The ground-state spin of Mn₁₀ as a polyhedron of 4 triangles and 4 pentagons

Sites 1, 2, 3, 5, 6, 7, 9, 10 are Mn⁴⁺ (s = 3/2); sites 4, 8 are Mn³⁺ (s = 2). H = Σ J Sᵢ·Sⱼ over 16 bonds (model values, cm⁻¹):
J = 20 on 1–7, 1–8, 2–3, 2–4, 3–4, 4–5, 4–6, 5–6, 7–8, 8–9, 8–10, 9–10
J = −10 on 1–2, 3–9, 5–10, 6–7
Without diagonalizing, which total spin from 0 to 16 has the least energy E(S)? M is the total Sᶻ.

Bounds are rounded outwards (lower ones down, upper ones up). Differences and the percentage come from the printed bounds.

Lieb–Mattis fails on the loop 1–7–8–1, with its 3 antiferromagnetic bonds. A best collinear state turns 4, 8 down and frustrates 1–7, 2–3, 5–6, 9–10, for an energy −750 + 2×180 = −390 and |M| = 8. A matrix-product state certifies E(3) ≤ −520.52. Any sector with a lower bound above that is out.

Split H − 48M into solvable pieces, whose minima add up to a lower bound. S(A) sums the spins on the sites A, and a ⊗ b → c gives the sizes of two spins and of their sum. M′ is a piece's own M:
  −10 S₁·S₂ is least at 3/2 ⊗ 3/2 → 3: 10×(−2.25) = −22.5; likewise S₃·S₉, S₅·S₁₀ and S₆·S₇
  8 S₁·S₇ − 24M′ is least at 3/2 ⊗ 3/2 → 2: 8×(−0.75) − 24×2 = −54; likewise S₂·S₃, S₅·S₆ and S₉·S₁₀
  8 S₄·S(2,3,5,6) is least at 2 ⊗ 6 → 4: 8×(−14) = −112; likewise S₈·S(1,7,9,10)
  6 S(1,7,8)² − 24M′ is least at spin 1: 6×2 − 24×1 = −12; likewise S(2,3,4)², S(4,5,6)² and S(8,9,10)²
Bonds in several pieces get their full J: 12 + 8 = 20 on 1–7, 1–8 (and bonds equivalent by symmetry). The pieces' fields total 2×24 = 48 on every site. Subtract the squares' s(s+1) terms, 324. The sum is −4×22.5 − 4×54 − 2×112 − 4×12 − 324 = −902, so at M = S, E(S) ≥ −902 + 48S. That reaches −520.52 at S ≈ 7.95, and excludes S ≥ 8.

A moment bound minimizes ⟨H⟩ requiring only ⟨O†O⟩ ≥ 0 for spin polynomials O of a given degree (at degree 3, scalars and vectors on connected sites), and that S² acts as S(S+1) in the moments used. Optimality adds two facts about a sector's lowest state: ⟨[H, Sᵢ·Sⱼ×Sₖ]⟩ = 0, and ⟨[O, [H, O]]⟩ ≥ 0 for O = Σ c Sᵢ·Sⱼ. Certified bounds on E(S) (costs are for S = 3), with a dash where one wasn't run:
S | multiplets | degree 1 (9 moments, <0.1 s) ≥ | degree 2 (161, 0.1 s) ≥ | + optimality (161, 0.3 s) ≥ | + degree 3 (813, 1 s) ≥ | trial ≤
0 | 5620 | −630.01 | −516.05 | – | – | –
1 | 15,825 | −659.65 | −527.68 | −524.70 | −516.07 | –
2 | 23,225 | −675.01 | −534.03 | −531.36 | −522.47 | −518.44
3 | 26,831 | −684.86 | −535.19 | −532.87 | −523.90 | −520.52
4 | 26,629 | −689.55 | −531.12 | −529.16 | −520.42 | −517.66
5 | 23,445 | −689.17 | −521.82 | −520.19 | – | –
6 | 18,565 | −683.75 | −507.29 | – | – | –
7 | 13,292 | −673.31 | −487.50 | – | – | –
The spins not listed are already excluded.

Degree 1 removes none; degree 2 removes S = 0, 6 and 7; optimality removes S = 5; degree 3 removes S = 1 and 4. E(3) is enclosed to 3.38 cm⁻¹ (0.65% of 520.52). The bounds don't decide between S = 2 and 3. The trial energy for S = 2 is 2.08 cm⁻¹ above that for 3, and E(2) is enclosed to 4.03. The collinear 8 is ruled out.

Uncertified mean ⟨Sᶻᵢ⟩ at M = S = 3 in the last relaxation (trial state in brackets): 0.72 (0.72) on {1,2,3,5,6,7,9,10}, −1.38 (−1.38) on {4,8}.